A Coulomb centre in an anisotropic trap

(a) A particle in three dimensions has H = p₁² + p₂² + (4/9)p₃² − 2/r + x²/4 + z², with ħ = 1 and momenta p₁, p₂, p₃ along x, y, z. Enclose its lowest energy E₀.
(b) As in (a), with H = p₁² + p₂² + (4/9)p₃² − 2/r + x²/4 + 4y² + z².

Bounds are rounded outwards (lower ones down, upper ones up). Gaps and percentages come from the rounded numbers as printed.

(a) Split the coefficient of pᵢ² as sᵢ² + tᵢ². Expanding Σ‖(sᵢ∂ᵢ + κxᵢ/r)ψ‖² ≥ 0 gives Σsᵢ²pᵢ² ≥ (κ/r)Σsᵢ(1 − xᵢ²/r²) − κ², and the last sum is at least that of the two smallest sᵢ, so κ can be set to cancel the Coulomb term. The rest of each kinetic term goes to the trap, as t²p² + w²x² ≥ tw.

All of the kinetic energy: s = (1, 1, 2/3) needs κ = 2/(2/3 + 1) = 6/5, so E₀ ≥ −36/25 = −1.44.

One share for all axes: s = (24/25, 24/25, 16/25) leaves t = (7/25, 7/25, 14/75), and needs κ = 2/(16/25 + 24/25) = 5/4, so E₀ ≥ −25/16 + 7/50 + 14/75 = −1483/1200 > −1.24.

A share for each axis: s = (24/25, 1, 8/13) leaves t = (7/25, 0, 10/39), and needs κ = 2/(8/13 + 24/25) = 325/256, so E₀ ≥ −105625/65536 + 7/50 + 10/39 > −1.22.

A radial state sees the averages over the axes, (22/27)(−∇² + V) with V = 45r²/88 − 27/(11r); call the bracket's lowest level ε. Take ψ = (1 + 3r/2)φ with φ = e^(−9r/4), so that ψ′/φ = −27r/8 − 3/4. Averaging over the normalized φ², ⟨rⁿ⁺¹⟩/⟨rⁿ⟩ = 2(n + 3)/9, so ⟨1/r⟩ = 9/4, ⟨r⟩ = 2/3, ⟨r²⟩ = 16/27, ⟨r³⟩ = 160/243 and ⟨r⁴⟩ = 640/729. Then
  norm = ⟨9r²/4 + 3r + 1⟩ = 4/3 + 2 + 1 = 13/3
  kinetic = ⟨729r²/64 + 81r/16 + 9/16⟩ = 27/4 + 27/8 + 9/16 = 171/16
  potential = ⟨405r⁴/352 + 135r³/88 + 45r²/88 − 243r/44 − 81/11 − 27/(11r)⟩ = 100/99 + 100/99 + 10/33 − 81/22 − 81/11 − 243/44 = −5641/396
and ε ≤ (171/16 − 5641/396)/(13/3) = −5635/6864 < −0.82. Hence, from the unrounded value, E₀ ≤ (22/27)ε ≤ −5635/8424 < −0.66.

So −1.22 ≤ E₀ ≤ −0.66, a gap of 31% of the kinetic energy (1.83). Numerically (uncertified) E₀ ≈ −0.892. On the same scale the lower bounds −1.44, −1.24 and −1.22 miss it by 30%, 19% and 18%, and the upper by 13%.

(b) All of the kinetic energy: s = (1, 1, 2/3) needs κ = 2/(2/3 + 1) = 6/5, so E₀ ≥ −36/25 = −1.44.

One share for all axes: s = (4/5, 4/5, 8/15) leaves t = (3/5, 3/5, 2/5), and needs κ = 2/(8/15 + 4/5) = 3/2, so E₀ ≥ −9/4 + 3/10 + 6/5 + 2/5 = −7/20 = −0.35.

A share for each axis: s = (4/5, 4/5, 8/13) leaves t = (3/5, 3/5, 10/39), and needs κ = 2/(8/13 + 4/5) = 65/46, so E₀ ≥ −4225/2116 + 3/10 + 6/5 + 10/39 > −0.25.

A radial state sees the averages over the axes, (22/27)(−∇² + V) with V = 189r²/88 − 27/(11r); call the bracket's lowest level ε. Take ψ = (1 + 3r)φ with φ = e^(−3r), so that ψ′/φ = −9r. Averaging over the normalized φ², ⟨rⁿ⁺¹⟩/⟨rⁿ⟩ = (n + 3)/6, so ⟨1/r⟩ = 3, ⟨r⟩ = 1/2, ⟨r²⟩ = 1/3, ⟨r³⟩ = 5/18 and ⟨r⁴⟩ = 5/18. Then
  norm = ⟨9r² + 6r + 1⟩ = 3 + 3 + 1 = 7
  kinetic = ⟨81r²⟩ = 27
  potential = ⟨1701r⁴/88 + 567r³/44 + 189r²/88 − 243r/11 − 162/11 − 27/(11r)⟩ = 945/176 + 315/88 + 63/88 − 243/22 − 162/11 − 81/11 = −4131/176
and ε ≤ (27 − 4131/176)/7 = 621/1232 < 0.51. Hence, from the unrounded value, E₀ ≤ (22/27)ε ≤ 23/56 < 0.42.

So −0.25 ≤ E₀ ≤ 0.42, a gap of 23% of the kinetic energy (2.88). Numerically (uncertified) E₀ ≈ 0.193. On the same scale the lower bounds −1.44, −0.35 and −0.25 miss it by 57%, 19% and 15%, and the upper by 7.9%.